Boundary terms in a cluster bound for the t–J model on the square tube at n = 1/2

Spin-½ electrons move on an infinite one-dimensional lattice with sites A, B, C and D in each cell, and the operators c are projected so that no site is doubly occupied. Each cell's bonds, with the far end's cell offset in brackets, are of two types:
  α (legs): A–A(1), B–B(1), C–C(1), D–D(1), with t = 1, J = 0.2
  β (rungs): A–B, A–D, B–C, C–D, with t = 1.5, J = 0.45
Each site has four bonds.

  H = Σ_bonds [−t T_ij + J(S_i·S_j − (1/4) n_i n_j)],

with T_ij = Σ_σ (c†_iσ c_jσ + h.c.), n_i = n_i↑ + n_i↓ and S_i the spin at i. There are n = 1/2 electrons per site, or 2 per cell, and e is the ground-state energy per site.

Take the cluster A0 B0 C0 D0 A1 B1, with sites numbered 1 to 6 in that order. Sites are named by position, so B1 is site B of cell 1. Which equalities between the means of equivalent operators raise its lower bound on e most, once the weights of H's own terms are optimized?

Bounds are rounded outwards (lower ones down, upper ones up). Gaps and percentages come from the printed numbers.

Averaging a ground state over the lattice's symmetries keeps its energy and gives equivalent terms equal means. All sites are equivalent. So if a cluster operator h has the same total coefficient, for each type of term, as one cell of H − μ Σ n_i, then 4e − 2μ = ⟨h⟩, which is at least the lowest level λ of h over all sectors of particle number and Sᶻ. Each bound has its own best μ, and a cluster's means refer to a mixture of the lowest states of h with the right density. The cluster has the bonds α 15 26, β 12 14 23 34 56. Equal weights give
  h = −2(T_15 + T_26) − 1.2(T_12 + T_14 + T_23 + T_34 + T_56) + 0.4(S_1·S_5 + S_2·S_6) − 0.1(n_1 n_5 + n_2 n_6) + 0.36(S_1·S_2 + S_1·S_4 + S_2·S_3 + S_3·S_4 + S_5·S_6) − 0.09(n_1 n_2 + n_1 n_4 + n_2 n_3 + n_3 n_4 + n_5 n_6) − μ[(2/3)(n_1 + n_2 + n_3 + n_4 + n_5 + n_6)],
and e ≥ −1.6163 at μ ≈ 0.00. The largest sector has 90 states. Some of the means that should agree are (uncertified)
  T_12 0.486, T_14 0.329, T_34 0.875, T_56 0.513;
  S_1·S_2 −0.146, S_1·S_4 −0.011, S_3·S_4 −0.035, S_5·S_6 −0.144;
  n_1 n_2 0.200, n_1 n_4 0.217, n_3 n_4 0.056, n_5 n_6 0.194.
The optimized weights, at μ = −0.11, round to
  h = −4(T_15 + T_26)/2 − 1.75 T_12 − 2.42(T_14 + T_23)/2 − 0.57 T_34 − 1.26 T_56 + 0.8(S_1·S_5 + S_2·S_6)/2 − 0.38 S_1·S_2 + 2.51(S_1·S_4 + S_2·S_3)/2 + 0.29 S_3·S_4 − 0.62 S_5·S_6 − 0.2(n_1 n_5 + n_2 n_6)/2 + 0.18 n_1 n_2 + (n_1 n_4 + n_2 n_3)/2 − 0.35 n_3 n_4 − 1.28 n_5 n_6 − 0.71(n_1 + n_2)/2 + 0.2(n_3 + n_4)/2 + 0.95(n_5 + n_6)/2.
With 0, 1, 2, … electrons the lowest levels are about 0.00, −3.85, −5.798, −5.802, −5.804, −4.83, −2.30. The proved minimum gives e ≥ [−5.8042 − 0.11 × 2]/4 ≥ −1.5061. A separate certificate, not shown, has less rounded coefficients, and its own minimum over all particle numbers gives −1.5052.

Upper bounds come from trial states. Uncorrelated sites, filled at random, have energy −13/320. A Fermi sea with one fixed spin direction on each site (a net spin of 0.25 per site) gives e ≤ −1.0683. Matrix-product states of bond dimension 16, 40 and 100 give e ≤ −1.1581, −1.1753 and −1.1827. A gap is the distance from a lower bound to −1.1827, relative to the energy −13/320 + 1.1827 ≈ 1.1421 gained over the uncorrelated sites.

If operators F and G are equivalent in the lattice, a multiple of F − G may be added to h, and the best one forces ⟨F⟩ = ⟨G⟩. Below, operators are averaged over the permutations generated by (1 2)(3 4)(5 6). We write S_ij = ½ c†_i σ c_j + h.c. (σ being the Pauli matrices). For the five types of operator whose means disagree most, among simple ones on up to three orbitals, imposing just the most violated relation gives
  T_16 − T_36, with mean 0.127: e ≥ −1.4805;
  n_1 T_25 − n_1 T_45, with mean 0.089: e ≥ −1.4902;
  n_3 T_25 − n_5 T_36, with mean 0.069: e ≥ −1.4926;
  n_3 T_16 − n_1 T_36, with mean 0.067: e ≥ −1.4941;
  S_3·S_6 − S_1·S_6, with mean 0.057: e ≥ −1.4935.
Each step below makes such trials and keeps the best, reoptimizing all coefficients. An arrow is a translation, and ~ another symmetry.
step | F | G | their sites | ⟨F⟩, ⟨G⟩ before | both after | lower bound | its rise as a share of the starting gap
1 | T_16 | T_36 | A0 B1 ~ C0 B1 | 0.338, 0.211 | 0.317 | −1.4805 | 7.7%
2 | S_3·S_6 | S_1·S_6 | C0 B1 ~ A0 B1 | −0.065, −0.116 | −0.098 | −1.4726 | 2.4%
3 | S_5·S_46 | S_1·S_46 | A1 D0 B1 ~ A0 D0 B1 | −0.019, −0.056 | −0.040 | −1.4653 | 2.3%
4 | S_3·S_16 | S_1·S_36 | C0 A0 B1 ~ A0 C0 B1 | −0.024, −0.050 | −0.036 | −1.4618 | 1.1%
5 | n_5 T_14 | n_1 T_56 | A1 A0 D0 ~ A0 A1 B1 | 0.228, 0.190 | 0.207 | −1.4590 | 0.9%
6 | S_3·S_46 | S_5·S_46 | C0 D0 B1 ~ A1 D0 B1 | −0.027, −0.050 | −0.044 | −1.4568 | 0.7%
7 | S_5·S_14 | S_1·S_56 | A1 A0 D0 ~ A0 A1 B1 | −0.122, −0.135 | −0.133 | −1.4543 | 0.8%
8 | S_3·S_12 | S_1·S_34 | C0 A0 B0 ~ A0 C0 D0 | −0.037, −0.055 | −0.047 | −1.4518 | 0.8%
9 | n_3 T_45 | n_3 T_25 | C0 D0 A1 ~ C0 B0 A1 | 0.179, 0.146 | 0.161 | −1.4489 | 0.9%
10 | S_3·S_56 | S_5·S_34 | C0 A1 B1 ~ A1 C0 D0 | −0.023, −0.041 | −0.032 | −1.4473 | 0.5%
11 | n_3 T_46 | n_1 T_46 | C0 D0 B1 ~ A0 D0 B1 | 0.047, 0.030 | 0.028 | −1.4463 | 0.3%
12 | S_3·S_26 | S_1·S_26 | C0 B0 B1 ~ A0 B0 B1 | −0.148, −0.164 | −0.160 | −1.4456 | 0.2%

Optimizing the weights of H's terms imposes 11 relations and gives −1.5052. Whole families add to that:
family | more relations | lower bound | share of that gap closed
+ S_k·S_ij | 17 | −1.4526 | 16%
+ n_k T_ij | 17 | −1.4692 | 11%
+ T_ij | 1 | −1.4805 | 7.7%
+ n_k S_i·S_j | 17 | −1.4880 | 5.3%
+ S_i·S_j | 1 | −1.4935 | 3.6%
+ n_k n_i n_j | 5 | −1.5036 | 0.5%
+ n_i n_j | 1 | −1.5049 | 0.1%
+ the families on up to two orbitals together | 3 | −1.4713 | 11%
+ the families on up to three orbitals together | 59 | −1.4342 | 22%
The single families' largest mismatches at the optimized weights are S_5·S_14 −0.078 against S_1·S_56 −0.134; n_1 T_25 0.140 against n_1 T_45 0.051; T_16 0.338 against T_36 0.211; n_1 S_3·S_6 −0.021 against n_3 S_1·S_6 −0.048; S_3·S_6 −0.047 against S_1·S_6 −0.104; n_1 n_5 n_6 0.035 against n_1 n_4 n_5 0.027; n_1 n_6 0.243 against n_3 n_6 0.238.
The last row took 2 s from a warm start, and the twelve chosen relations reach 84% of its gain over their starting point.

The gap 0.2515 of the best bound splits among the terms of H by the difference of their uncertified means:
term | coefficient per site | mean in the bound | in the best trial state | part of the gap
T_ij on α bonds | −1 | 0.742 | 0.181 | 0.561
S_i·S_j on α bonds | 0.2 | −0.082 | −0.039 | 0.009
n_i n_j on α bonds | −0.05 | 0.125 | 0.241 | −0.006
T_ij on β bonds | −1.5 | 0.410 | 0.620 | −0.315
S_i·S_j on β bonds | 0.45 | −0.069 | −0.078 | −0.004
n_i n_j on β bonds | −0.1125 | 0.211 | 0.150 | 0.007

Result: −1.4342 ≤ e ≤ −1.1827, a gap of 22%. The lower bound comes from adding the families on up to three orbitals together, by a separate certificate that is not shown. The best mean-field energy found, −1.0683, is too high by 0.1144 to 0.3659.